Five neutrons in the 1g9/2 shell with an attraction in J = 8 pairs alone: bounds on the ground state

Five neutrons occupy one j = 9/2 orbit, a finite basis of 10 states. In MeV,
H = −n₈,
where n_J counts the pairs of angular momentum J = 0, 2, …, 8. The lowest level thus has as many J = 8 pairs as its quantum numbers permit. Bound E, the lowest of the 20 levels with any total spin I.

After allowing for any numerical error, bounds are rounded outwards (lower ones down, upper ones up), and the certificate's collected terms down. Gaps and percentages come from the printed numbers.

⟨H⟩ depends only on the mean n_J ≥ 0, so minimizing it under any conditions that every state obeys bounds E from below. There are 5·4/2 = 10 pairs, so E ≥ 10·(−1) = −10. That minimum has n₈ = 10.

The square of the rank-k multipole operator (k = 1, …, 9) can't be negative. Recoupled into pairs, it is G_k = 5 + 2 Σ R_k(J) n_J ≥ 0, with R_k(J) = −10{9/2 9/2 J; 9/2 9/2 k} (a 6j symbol). With v particles unpaired (the seniority), the quasi-spin Casimir gives n₀ = (5 − v)(7 − v)/20. The levels divide into 1 with v = 1, 9 with v = 3 and 10 with v = 5, so n₀ ≤ 6/5.

Of these 10 inequalities the minimum violates two. Each step imposes the violated one that raises the bound most. Bounds come from the unrounded minima.
1. G₃ = 5 − (858 n₀ + 299 n₂ − 347 n₄ − 160 n₆ + 420 n₈)/429 is −4.79 there. Imposing G₃ ≥ 0 gives E ≥ −7.33, at n₄ ≈ 2.68 and n₈ ≈ 7.32. In its place, G₄ (which was −3.7) would give −8.72.
2. G₄ = 5 + (2574 n₀ + 39 n₂ − 1051 n₄ + 984 n₆ − 1116 n₈)/1287 is −3.54 there. Imposing G₄ ≥ 0 gives E ≥ −6.78, at n₄ ≈ 1.00, n₆ ≈ 2.22 and n₈ ≈ 6.78.
Now all 10 hold. For a certificate, subtract the conditions with rounded multipliers, collect terms, and give all 10 pairs the lowest coefficient:
H ≥ H − 0.555 G₃ − 0.153 G₄
≥ −3.5400 + 0.8040 n₀ + 0.3821 n₂ − 0.3240 n₄ − 0.3240 n₆ − 0.3240 n₈
≥ −3.5400 − 10·0.3240 ≥ −6.78.
Leaving out one group at a time, the linear program falls to −8.66 without the odd-rank G_k and to −7.33 without the even-rank G_k, and can spare seniority.

Trial states in this sector bound E from above. The one of seniority 1, with n_J ≈ 1.20, 1.00, 1.80, 2.60, 3.40, gives E ≤ −3.39. The best vector in 20 determinants (8 ms), with n_J ≈ 0, 0.38, 1.31, 2.89, 5.42, gives E ≤ −5.4160. The best vector's excess of 1.3640 MeV over −6.78 comes from the certificate's terms (multiplier times value in the unrounded state), led by 0.555·1.57 for G₃ (64%), 0.7061·0.379 for n₂ (20%) and 0.153·1.46 for G₄ (16%).

For O of the form a†a†a† (T1) or a†a†a (T2), the three-body terms of O†O + OO† ≥ 0 cancel, which leaves 22 matrix conditions on the n_J, of size ≤ 5. Step 2 violates ten, above all T2 at rank 3/2. That one implies 183 n₀ + 25 n₂ − 3 n₄ + 235 n₆ − 121 n₈ ≥ 0, where step 2 has −302, and this cut alone gives −6.31. With all 22, a minimum (uncertified) has n_J ≈ 0.00, 0.38, 1.31, 2.89, 5.42.
conditions | E ≥ | gap | time
sum rules | −10.00 | 280% | <1 ms
linear program | −6.78 | 83% | 1 ms
+ T1 | −5.44 | 1.5% | 20 ms
+ T2 | −5.4161 | 0.0061% | 40 ms
Gaps to the upper bound are shares of the 1.6382 MeV of binding below −3.7778, the mean energy of all states. So −5.4161 ≤ E ≤ −5.4160 MeV, with the lower bound from the T2 row, whose own certificate isn't printed.

For neighbouring particle numbers, the two lower bounds and the upper one are:
neutrons | levels | linear program | + T1, T2 | E ≤
3 | 10 | −3.00 | −2.35 | −2.29
4 | 18 | −4.78 | −3.88 | −3.78
5 | 20 | −6.78 | −5.42 | −5.41
6 | 18 | −8.18 | −7.28 | −7.18
7 | 10 | −9.80 | −9.15 | −9.09
The second difference E(4) + E(6) − 2E(5) is therefore between −0.34 and −0.12 MeV. So E(5) lies above the mean of its neighbours.